Choosing moments to bound the energy of a seven-site cluster with 13 bonds in the Hubbard model

The seven sites have one orbital each, and the 13 bonds are 1–2–…–7, 2–5, 2–7, 3–6, 3–7, 4–6, 4–7 and 5–7. The Hamiltonian is H = −t Σ hᵢⱼ + U Σ nᵢ↑nᵢ↓, where hᵢⱼ = Σσ (c†ᵢσ cⱼσ + h.c.) hops along a bond. Here t = −1 and U = 6, so energies are in units of |t|.

E₀ is the lowest energy of this finite lattice model with nine electrons. Which of 10 families of constraints raise a lower bound on it most?

Bounds are rounded outwards (lower ones down, upper ones up), and in the table of candidates, shares between 1.5% and 2% are rounded down. Unless stated otherwise, gaps and percentages come from the printed numbers.

The one-electron levels are −2.308, −1.295, −1, −0.491, 0, 1 and 4.093, so nine free electrons leave an open shell, with one in the orbital at 0, at a total of −10.19. With the interaction, the best determinant found gives E₀ ≤ 5.4981, and a Lanczos vector of spin 1/2 over 735 determinants gives E₀ ≤ 4.6430. Their difference, 0.8551, serves as the correlation energy.

A ground state chosen with total Sᶻ = ½ makes the matrix ⟨A†B⟩ positive semidefinite for A, B in any list of operators, and has ⟨A†(Σnᵢ − 9)⟩ = ⟨A†(Sᶻ − ½)⟩ = 0, so the least ⟨H⟩ under these conditions is a lower bound. The first list has 1, cᵢσ, nᵢ, nᵢ↑nᵢ↓, cᵢ↑cᵢ↓, the spins Sᵢ and their adjoints. Averaging over the four permutations of the sites that preserve H leaves 165 unknown moments, and the bound is 1.8138. No state has the optimal moments found. They make site 2 empty, single and double with probabilities p₀ = 0.000, p₁ = 1.000 and p₂ = 0.000, for which Cauchy–Schwarz limits √(⟨h₁₂⟩² + ⟨h₂₃⟩² + ⟨h₂₅⟩² + ⟨h₂₇⟩²) to √(8p₁)(√p₀ + √p₂) = 0.00, yet they have √(1.710² + 0.527² + 0.527² + 0.632²) = 1.97.

At site 2 the equations of motion are
  [c₂↑, H] = c₁↑ + c₃↑ + c₅↑ + c₇↑ + 6n₂↓c₂↑,
  [n₂↓c₂↑, H] = 6n₂↓c₂↑ + (n₂↓c₁↑ − S⁻₂c₁↓ + c†₁↓c₂↑c₂↓) + (n₂↓c₃↑ − S⁻₂c₃↓ + c†₃↓c₂↑c₂↓) + (n₂↓c₅↑ − S⁻₂c₅↓ + c†₅↓c₂↑c₂↓) + (n₂↓c₇↑ − S⁻₂c₇↓ + c†₇↓c₂↑c₂↓).
They suggest some of these 10 candidates, each taken together with adjoints, spin-rotated images and i ↔ j:
- Hubbard operators: nᵢ↓cᵢ↑ on the 7 sites
- spin-flip hops: c†ᵢ↑cⱼ↓ on the 13 bonds
- singlet pairs: cᵢ↑cⱼ↓ − cᵢ↓cⱼ↑ on the 13 bonds
- spin-dressed electrons: Sᶻᵢcⱼ↑ + S⁻ᵢcⱼ↓ on the 13 bonds
- charge-dressed electrons: nᵢcⱼ↑ on the 13 bonds
- spin-3/2 operators: S⁺ᵢcⱼ↓ on the 13 bonds
- assisted hops: Σσ (nᵢ,−σ − ½)c†ᵢσ cⱼσ on the 13 bonds
- distant spin dressings: Sᶻᵢcₖ↑ + S⁻ᵢcₖ↓ on the 6 pairs i, k two bonds apart
- distant pairs: cᵢσ cₖσ′ on the 6 pairs i, k two bonds apart
- two-site density matrices: ρ ⪰ 0 on the 13 bonds

Each round tries every candidate left. The table gives the share of the remaining gap that it closes, and the best is kept. A row ends when its family is kept. Nothing tried in round 6 reaches 2%, so we stop there. Figures for sets whose bounds aren't printed use unrounded values.

candidate | round 1 | round 2 | round 3 | round 4 | round 5 | round 6
Hubbard operators | 74%
spin-flip hops | 8% | 0% | 7% | 1% | 0.2% | 0.2%
singlet pairs | 32% | 5% | 0% | 0% | 0% | 0%
spin-dressed electrons | 0% | 77%
charge-dressed electrons | 18% | 34% | 46% | 51%
spin-3/2 operators | 0% | 5% | 39% | 30% | 21%
assisted hops | 45% | 9% | 9% | 9% | 1.9% | 1.8%
distant spin dressings | 0% | 57% | 50%
distant pairs | 3% | 0% | 5% | 0% | 0% | 0%
two-site density matrices | 43% | 25% | 12% | 10% | 2% | 1%

round | added | moments | largest block | seconds for the kept set | E₀ ≥ | gap/correlation energy
1 | Hubbard operators | 233 | 14 | 0.09 | 3.9085 | 86%
2 | spin-dressed electrons | 634 | 23 | 0.5 | 4.4759 | 20%
3 | distant spin dressings | 959 | 30 | 1.3 | 4.5592 | 9.8%
4 | charge-dressed electrons | 1559 | 43 | 5.0 | 4.6019 | 4.8%
5 | spin-3/2 operators | 2168 | 56 | 11 | 4.6105 | 3.8%

The spin-dressed electrons work together with the Hubbard operators: they raise the bound by under 0.001 in round 1, but by 0.5674 in round 2. Once the spin-dressed electrons are in, the gain from distant spin dressings falls from 0.419 to 0.0833. Leaving one family out of the final set multiplies its gap by 49 (Hubbard operators), 4.8 (spin-dressed electrons), 1.92 (distant spin dressings), 1.81 (charge-dressed electrons) and 1.26 (spin-3/2 operators).

Here are some uncertified moments of the optima found, beside the symmetry-averaged trial state's. Spin correlations are left out where the energy needn't fix them yet.

moment | round 1 | round 2 | round 5 | trial state
⟨n₁⟩ | 1.095 | 1.093 | 1.093 | 1.088
⟨n₂⟩ | 1.245 | 1.155 | 1.145 | 1.137
⟨n₃⟩ | 1.194 | 1.213 | 1.214 | 1.216
⟨n₄⟩ | 1.414 | 1.421 | 1.424 | 1.428
⟨n₇⟩ | 1.445 | 1.484 | 1.486 | 1.488
⟨n₁↑n₁↓⟩ | 0.106 | 0.117 | 0.121 | 0.116
⟨n₂↑n₂↓⟩ | 0.262 | 0.207 | 0.202 | 0.196
⟨n₃↑n₃↓⟩ | 0.216 | 0.245 | 0.249 | 0.251
⟨n₄↑n₄↓⟩ | 0.435 | 0.447 | 0.452 | 0.456
⟨n₇↑n₇↓⟩ | 0.471 | 0.509 | 0.513 | 0.516
⟨h₁₂⟩ | −0.884 | −1.020 | −1.056 | −1.066
⟨h₂₃⟩ | −0.533 | −0.491 | −0.459 | −0.447
⟨h₂₇⟩ | −0.731 | −0.687 | −0.661 | −0.643
⟨h₃₄⟩ | −0.594 | −0.555 | −0.562 | −0.567
⟨h₃₇⟩ | −0.761 | −0.712 | −0.693 | −0.690
⟨S₁·S₂⟩ | – | −0.423 | −0.460 | −0.482
⟨S₂·S₃⟩ | – | −0.107 | −0.048 | −0.042
⟨S₂·S₇⟩ | – | −0.069 | −0.066 | −0.065
⟨S₃·S₄⟩ | – | −0.081 | −0.057 | −0.055

The mean occupations per one-electron orbital, each rounded on its own, are:

level | round 1 | round 2 | round 5 | trial state
−2.308 | 1.997 | 1.939 | 1.920 | 1.916
−1.295 | 1.958 | 1.943 | 1.928 | 1.927
−1.000 | 1.942 | 1.948 | 1.938 | 1.942
−0.491 | 1.408 | 1.633 | 1.704 | 1.712
0.000 | 1.009 | 1.004 | 0.999 | 1.000
1.000 | 0.638 | 0.411 | 0.387 | 0.377
4.093 | 0.049 | 0.122 | 0.124 | 0.127

With the multipliers checked in interval arithmetic, the families kept give 4.6105 ≤ E₀ ≤ 4.6430. For other values of U, here is the bracket with the first list and Hubbard operators, and the share of it that one more family closes.

U | −8 | −2 | 1 | 2 | 4 | 8 | 16
E₀ ≤ | −37.383 | −16.182 | −7.434 | −4.826 | 0.057 | 9.051 | 25.883
E₀ ≥ | −38.739 | −16.546 | −7.489 | −5.006 | −0.431 | 8.156 | 24.767
spin-flip hops | 1% | 12% | 0% | 1% | 0.1% | 0% | 0.1%
singlet pairs | 0% | 0% | 0% | 0% | 2% | 6% | 5%
spin-dressed electrons | 14% | 22% | 72% | 75% | 77% | 77% | 74%
charge-dressed electrons | 30% | 49% | 60% | 54% | 40% | 32% | 30%
spin-3/2 operators | 6% | 8% | 8% | 6% | 5% | 4% | 3%
assisted hops | 4% | 3% | <0.1% | 1% | 6% | 10% | 13%
distant spin dressings | 15% | 32% | 57% | 55% | 56% | 58% | 60%
distant pairs | 0% | 0% | 0% | 0% | 0% | 0% | 0%
two-site density matrices | 15% | 23% | 12% | 17% | 23% | 26% | 25%